Cutting a 12-site piece of the triangular lattice into fragments: lower bounds in the attractive Hubbard model

The sites, with one orbital each, lie on a triangular grid:

 1   2
   3   4   5   6   7
 8   9      10
          11  12

The 17 nearest-neighbour bonds are 1–2–…–7, 8–9, 10–11–12, 1–3, 2–4, 3–8, 3–9, 4–9, 5–10, 6–10 and 10–12. The Hamiltonian is H = −Σ tᵢⱼhᵢⱼ + U Σ nᵢ↑nᵢ↓, where hᵢⱼ = Σσ (c†ᵢσ cⱼσ + h.c.) hops along a bond. The hopping tᵢⱼ is 2 on 11–12, and 1 on the other bonds, with U = −2.

We bound E₀, the lowest energy of this finite lattice model with 14 electrons, using interacting pieces of at most six sites.

Bounds are rounded outwards (lower ones down, upper ones up). Gaps and percentages come from the printed numbers.

From above, the best determinant found gives −25.828 and a Lanczos vector of spin 0 over 627,264 determinants gives E₀ ≤ −26.382, with a hopping energy of −16.1. For a lower bound, put xᵢ = nᵢ − 1 and qᵢ = xᵢ²/2. Since Σxᵢ = 2, the on-site terms equal −2Σqᵢ − 2, and any multiple μ(Σxᵢ − 2) can be subtracted. If H is cut into pieces, E₀ is at least the sum of their lowest eigenvalues, each taken over all electron numbers N and spins S (Anderson's bound).

Start with the bonds. Each term is shared equally among those of the 17 pieces that contain it. Here μ = 1.8, which leaves a constant of 1.6. Like pieces share a row.

piece | how many | N, S | energy ≥
−h₁₂ − q₁ − (2/3)q₂ − 0.9x₁ − 0.6x₂ | 2 | 2, 0 | −2.493
−h₁₃ − q₁ − 0.4q₃ − 0.9x₁ − 0.36x₃ | 2 | 2, 0 | −2.479
−h₂₃ − (2/3)q₂ − 0.4q₃ − 0.6x₂ − 0.36x₃ | 2 | 2, 0 | −2.303
−h₂₄ − (2/3)q₂ − 0.5q₄ − 0.6x₂ − 0.45x₄ | 5 | 2, 0 | −2.321
−h₃₄ − 0.4q₃ − 0.5q₄ − 0.36x₃ − 0.45x₄ | 1 | 2, 0 | −2.241
−h₅₆ − (2/3)(q₅ + q₆) − 0.6(x₅ + x₆) | 1 | 2, 0 | −2.361
−h₆₇ − (2/3)q₆ − 2q₇ − 0.6x₆ − 1.8x₇ | 1 | 4, 0 | −3.734
−h₁₀,₁₁ − 0.5q₁₀ − q₁₁ − 0.45x₁₀ − 0.9x₁₁ | 2 | 2, 0 | −2.480
−2h₁₁,₁₂ − (q₁₁ + q₁₂) − 0.9(x₁₁ + x₁₂) | 1 | 2, 0 | −4.532

So E₀ ≥ 1.6 − 2×2.493 − 2×2.479 − 2×2.303 − 5×2.321 − 2.241 − 2.361 − 3.734 − 2×2.480 − 4.532 = −42.383. The pieces' ground states disagree: ⟨q₆⟩ is 0.288 in {6, 10} but 0.500 in {6, 7} (the symmetry-averaged trial state has 0.310). Moving a little of a term to the piece where it contributes the higher energy raises the sum.

The next table tunes the shares, then adds a free-electron piece that spans the whole graph (its minimum is −Σ|one-electron levels|), and then lets overlapping pieces trade terms Sᵢ·Sⱼ, xᵢxⱼ and longer hops that cancel in the sum. Each entry has its own tuned μ. A piece that lies inside a larger one is dropped.

pieces | how many | sites in each | equal | tuned | free piece | trades | gap/hopping energy | seconds
bonds | 17 | 2 | −42.349 | −41.248 | −29.293 | −29.293 | 18% | 1.3
stars (a site and its neighbours) | 5 | 4–6 | −28.703 | −27.194 | −27.092 | −26.761 | 2.4% | 7.0
connected triples | 26 | 3 | −35.368 | −28.582 | −27.931 | −27.871 | 9.2% | 4.8
connected sets of four | 36 | 4 | −33.384 | −27.739 | −27.457 | −27.140 | 4.7% | 17

For the stars, the three steps remove 65%, 4% and 14% of the equal shares' gap.

Here is a whole certificate on the stars, with the shares from the column “free piece” rounded. Here μ = 0.77, which leaves a constant of −0.46. A piece's slack is its mean in the trial state less its bound.

piece | copies | N, S | energy ≥ | slack
−0.74(h₁₂ + h₈₉) − 0.82(h₁₃ + h₃₈) − 0.75(h₂₃ + h₃₉) − 0.39(h₂₄ + h₄₉) − 0.49h₃₄ − 2(q₁ + q₈) − 1.64(q₂ + q₉) − 2.07q₃ − 0.55q₄ − 0.5(x₁ + x₈) − 0.48(x₂ + x₉) − 0.51x₃ − 0.22x₄ | 1 | 6, 0 | −8.670 | 0.136
−0.06(h₂₃ + h₃₉) − 0.25(h₂₄ + h₄₉) − 0.17h₃₄ − 0.24h₄₅ − 0.36(q₂ + q₉) + 0.07q₃ − 1.43q₄ − 0.15q₅ − 0.03(x₂ + x₉) − 0.15x₄ + 0.04x₅ | 1 | 4, 0 | −1.748 | 0.146
−0.22h₄₅ − 0.32h₅₆ − 0.31h₅,₁₀ − 0.1h₆,₁₀ − 0.02q₄ − 1.49q₅ − 0.06q₆ + 0.02q₁₀ + 0.06x₄ − 0.14x₅ − 0.1x₆ − 0.09x₁₀ | 1 | 2, 0 | −1.489 | 0.102
−0.27h₅₆ − 0.1h₅,₁₀ − 0.96h₆₇ − 0.4h₆,₁₀ − 0.1q₅ − 1.96q₆ − 2q₇ − 0.13q₁₀ − 0.14x₅ − 0.4x₆ − 0.73x₇ + 0.01x₁₀ | 1 | 4, 0 | −3.869 | 0.089
−0.15h₅₆ − 0.29h₅,₁₀ − 0.3h₆,₁₀ − 0.97(h₁₀,₁₁ + h₁₀,₁₂) − 2h₁₁,₁₂ − 0.26q₅ + 0.02q₆ − 1.89q₁₀ − 2(q₁₁ + q₁₂) − 0.16x₅ − 0.09x₆ − 0.59x₁₀ − 0.77(x₁₁ + x₁₂) | 1 | 4, 0 | −7.260 | 0.079
−0.26(h₁₂ + h₅₆ + h₈₉) − 0.18(h₁₃ + h₃₈) − 0.19(h₂₃ + h₃₉) − 0.36(h₂₄ + h₄₉) − 0.34h₃₄ − 0.54h₄₅ − 0.3h₅,₁₀ − 0.04h₆₇ − 0.2h₆,₁₀ − 0.03(h₁₀,₁₁ + h₁₀,₁₂) − 0.27(x₁ + x₈) − 0.26(x₂ + x₃ + x₉) − 0.46x₄ − 0.37x₅ − 0.18x₆ − 0.04x₇ − 0.1x₁₀ | 1 | free | −3.626 | 0.188

So E₀ ≥ −0.46 − 8.670 − 1.748 − 1.489 − 3.869 − 7.260 − 3.626 = −27.122. The slacks add up to 0.740, which is this certificate's gap, and 25% of that lies in the free piece. The best entry in the table of all the cuts gives −26.761 ≤ E₀ ≤ −26.382.